A donor in a prolate valley and a parabolic well

The masses along x, y and z are 1, 1 and 10. In effective atomic units H = ½p_x² + ½p_y² + 0.05p_z² + 0.0125z² − 1/r. Enclose E, the second level with L_z = m = 1 and even parity under z → −z, in the 3D continuum.

Bounds are rounded outwards (lower ones down, upper ones up). Gaps and percentages come from the printed numbers.

Without the attraction the spectrum starts at E₀ = 0.025, the zero-point energy of the well.

Lowering every inverse mass to 0.1 and dropping the harmonic term leaves a Coulomb level with n = 3, so E ≥ −1/(2·0.1·3²) ≥ −0.55556.

To prove E ≥ ε, show that H − ε has at most one negative eigenvalue. For a share t of the kinetic energy, write H − ε = [t(p² + λ²)/2 − 1/r] + W. The bracket is diagonal in the Sturmians, which are Coulomb functions with the common exponent λ and ⟨1/r⟩ = 1. Its entries are tλn − 1, with n = radial nodes + ℓ + 1, so only the first few are negative. W is a sum of squares ‖Xψ‖². Projecting each Xψ on a few Sturmians can only lower it, and leaves a finite matrix (Bazley–Fox).

Take t = 0.1, λ = 1.7 and ε = −0.14451, so that W = 0.45(p_x² + p_y²) + 0.0125z² + 0.00001. Drop the last term, which is positive. Let c₁ to c₈ be ψ's coefficients on (nℓ) = 2p, 3p, 4p, 4f, 5p, 5f, 6p, 6f. The bracket is nonnegative on all others, and on these it gives
  −0.66c₁² − 0.49c₂² − 0.32c₃² − 0.32c₄² − 0.15c₅² − 0.15c₆² + 0.02c₇² + 0.02c₈².
Projected on n ≤ 4, the term in p_x² + p_y² adds
  1.190(c₁ + (3/7)c₂ − (2√10/35)c₃ + 0.3794c₄ − (3√5/70)c₅ + (6√30/245)c₆)²
  + 1.311(c₂ + (√10/10)c₃ − (√15/210)c₄ − (√5/10)c₅ + (2√30/35)c₆)²
  + 0.9180(c₃ − (√6/42)c₄ + (√2/2)c₅ − (2√3/21)c₆)²
  + 0.4371(c₄ + (√2/4)c₆)²
  + 0.3825(c₅)²
  + 0.3825(c₆)².
The term in z² adds
  0.007633(c₁ − (3/2)c₂ + (3√10/10)c₃ + (8√15/15)c₄ − (√5/10)c₅ − (2√30/15)c₆)²
  + 0.01336(c₂ − (3√10/5)c₃ − 1.180c₄ + (3√5/5)c₅ + 2.295c₆ − (2√35/35)c₇ − (8√15/35)c₈)².
The sum has the diagonal 0.538, 1.07, 0.823, 0.343, 0.792, 0.536, 0.0215, 0.0305. Eliminating c₈ down to c₁ gives the pivots 0.030, 0.021, 0.510, 0.715, 0.270, 0.397, −0.056, 3.81. With only one negative pivot, E ≥ −0.14451.

Now every square is projected on n ≤ N + 1 and ℓ ≤ max ℓ + 1. The upper bound is Rayleigh–Ritz's on n ≤ N, with its own λ, and both are checked in interval arithmetic.
N | max ℓ | functions | λ | t | lower | upper | gap/binding | seconds, given λ
3 | 2 | 2 | 1.7 | 0.099 | −0.143 | 0.09 | 3.1 | 0.03
4 | 3 | 4 | 1.5 | 0.096 | −0.108 | 0.031 | 1.8 | 0.03
6 | 5 | 9 | 1.2 | 0.099 | −0.079 | −0.014 | 0.86 | 0.03
8 | 7 | 16 | 1.2 | 0.094 | −0.067 | −0.033 | 0.45 | 0.03
11 | 10 | 30 | 1.2 | 0.084 | −0.0573 | −0.0436 | 0.18 | 0.04
15 | 14 | 56 | 1.5 | 0.056 | −0.0526 | −0.0483 | 0.057 | 0.04
21 | 18 | 108 | 1.5 | 0.055 | −0.05106 | −0.04995 | 0.015 | 0.06
29 | 22 | 198 | 2 | 0.033 | −0.050755 | −0.05044 | 0.0042 | 0.09
41 | 28 | 378 | 2.5 | 0.022 | −0.050688 | −0.050636 | 6.9e-4 | 0.3
56 | 36 | 684 | 3 | 0.015 | −0.0506781 | −0.0506733 | 6.3e-5 | 0.8
The binding energy obeys 0.0756733 ≤ E₀ − E ≤ 0.0756781, and relative gaps use its lower end. The earlier lower bounds fall short of the best upper one by 667% (heaviest mass) and 124% (the worked projection).

At N = 29 and ε = −0.050755, W = 0.4835(p_x² + p_y²) + 0.0335|p_z − ½iz|² + 0.004125z² + 0.001505. Without the term in p_x² + p_y², the bound is −1.4; without |p_z − ½iz|², the bound is −0.093; without z², the bound is −0.0568.

Keeping only the lowest angular momenta, at N = 29 and the same λ, with t searched afresh:
max ℓ | its weight in ψ at N = 56 (uncertified) | lower | upper
1 | 0.4566 | −0.17 | 0.08
3 | 0.2557 | −0.117 | 0.000
5 | 0.1386 | −0.088 | −0.026
7 | 0.0726 | −0.070 | −0.038
9 | 0.0375 | −0.0556 | −0.0439

The best Ritz function's moments (uncertified) are ⟨1/r⟩ ≈ 0.161, ⟨x² + y²⟩ ≈ 97.5, ⟨z²⟩ ≈ 1.20, ⟨p_x² + p_y²⟩ ≈ 0.153 and ⟨p_z²⟩ ≈ 0.382.

Other levels, bounded the same way:
sector | level | lower | upper | level − E ≥ | ≤
m = 0, even in z | 1 | −0.921393 | −0.921371 | −0.870720 | −0.870692
m = 2, even in z | 1 | −0.052122 | −0.052106 | −0.001449 | −0.001427
m = 1, even in z | 1 | −0.165269 | −0.165262 | −0.114596 | −0.114583

Varying the coefficient of z²:
coefficient of z² | E₀ | binding at least | at most
0.002 | 0.01 | 0.089156 | 0.089157
0.008 | 0.02 | 0.077479 | 0.077490
0.0125 | 0.025 | 0.075673 | 0.075679
0.032 | 0.04 | 0.07459 | 0.07511